A donor in a flat parabolic wire and a perpendicular magnetic field

The confinement has ω_x = 0.5, and B = 0.5 lies along z. In effective atomic units and without spin, H = ½(p + A)² + 0.125x² − 1/r, with A = (0, ½x). Enclose E, the lowest level with odd parity under (x, y) → (−x, −y), in the 2D continuum.

Bounds, including intermediate ones, are rounded outwards (lower ones down, upper ones up). Gaps and percentages come from the printed numbers.

Expanded, H = H₀ − 1/r with H₀ = ½p² + 0.25x² + ½x p_y. Its normal modes have Ω⁴ − 0.5Ω² = 0, or Ω = 0 and 0.7071. So its spectrum in the sector starts at E₀ ≈ 0.3536.

By the diamagnetic inequality, 0.498(p + A)² − 1/r ≥ −2/0.996. The rest of H is at least 0.0158, so E ≥ −1.9923. Giving 0.245p² to the attraction puts its level n = 3/2 at −(2/9)/0.49. Then H₀ − 0.245p² has Ω⁴ − 0.255Ω² = 0, or Ω = 0 and 0.50498, so it's at least 0.2524. Together, E ≥ −0.2012. From above, the trial function r e^(−λr) with n, m = 3/2, −1 has ⟨H⟩ = 0.5λ² − (2/3)λ − 0.25 + 0.625/λ², and λ = 1.3 gives E ≤ 0.0982.

To prove E ≥ ε, show that H − ε has no negative eigenvalue. For a share t of the kinetic energy, write H − ε = [t(p² + λ²)/2 − 1/r] + W. The bracket is diagonal in the Sturmians, which are Coulomb functions with the common exponent λ and ⟨1/r⟩ = 1. Its entries are tλn − 1, with n = radial nodes + |m| + ½, so only the first few are negative. If W ≥ 0, then W ≥ WP(PWP)⁻¹PW for any projector P (Aronszajn), and with P on a few Sturmians that leaves a finite matrix.

Now P takes all Sturmians with n ≤ N. The upper bound is Rayleigh–Ritz's in the same shells, with its own λ, and both are checked in interval arithmetic.
N | functions | λ | t | lower | upper | gap/binding | seconds, given λ
3/2 | 2 | 1.3 | 0.465 | −0.135 | 0.03 | 0.36 | 0.01
5/2 | 4 | 1.2 | 0.5 | −0.1107 | −0.031 | 0.18 | 0.01
7/2 | 8 | 1.2 | 0.496 | −0.1070 | −0.075 | 0.070 | 0.02
11/2 | 18 | 1.2 | 0.492 | −0.1027 | −0.0963 | 0.014 | 0.02
15/2 | 32 | 1.2 | 0.491 | −0.10141 | −0.0997 | 0.0038 | 0.02
21/2 | 60 | 1.2 | 0.4906 | −0.10092 | −0.10058 | 7.5e-4 | 0.04
29/2 | 112 | 1.2 | 0.4904 | −0.100769 | −0.1007188 | 1.1e-4 | 0.07
41/2 | 220 | 2.5 | 0.13 | −0.10072687 | −0.100725981 | 2.0e-6 | 0.08
57/2 | 420 | 3 | 0.097 | −0.1007260790 | −0.1007260743 | 1.0e-8 | 0.3
With E₀ ≈ 0.35355339059, the binding energy obeys 0.4542794648 ≤ E₀ − E ≤ 0.4542794696, and relative gaps use its lower end. The earlier lower bounds fall short of the best upper one by 416% (diamagnetic inequality) and 22% (shared kinetic energy). For a host like CdTe (mass 0.1, permittivity 10) the energy unit is 27.2 meV, so this level lies about 12.4 meV below E₀ at 11.8 T.

Keeping only the lowest angular momenta, at N = 29/2 and the same λ, with t searched afresh:
max abs(m) | its weight in ψ at N = 57/2 (uncertified) | lower | upper
1 | 0.96869 | −0.1089 | −0.059
3 | 0.02637 | −0.1025 | −0.0909
5 | 0.00409 | −0.10115 | −0.0984
7 | 6.9e-4 | −0.10085 | −0.10018
9 | 1.2e-4 | −0.100777 | −0.10060

The best Ritz function's moments (uncertified), with the first trial's in brackets, are ⟨1/r⟩ ≈ 0.683 (0.867), ⟨x²⟩ ≈ 0.993 (1.48), ⟨y²⟩ ≈ 3.17 (1.48) and ⟨L_z⟩ ≈ −0.526 (−1.00).

Other levels, bounded the same way:
sector | level | lower | upper | level − E ≥ | ≤
even m | 1 | −1.96628 | −1.96627 | −1.86556 | −1.86554

Varying B:
B | E₀ | binding at least | at most
0.175 | 0.2649 | 0.34551 | 0.34554
0.35 | 0.3052 | 0.39989 | 0.39993
0.5 | 0.3536 | 0.45427 | 0.45428
0.7 | 0.4301 | 0.52722 | 0.52723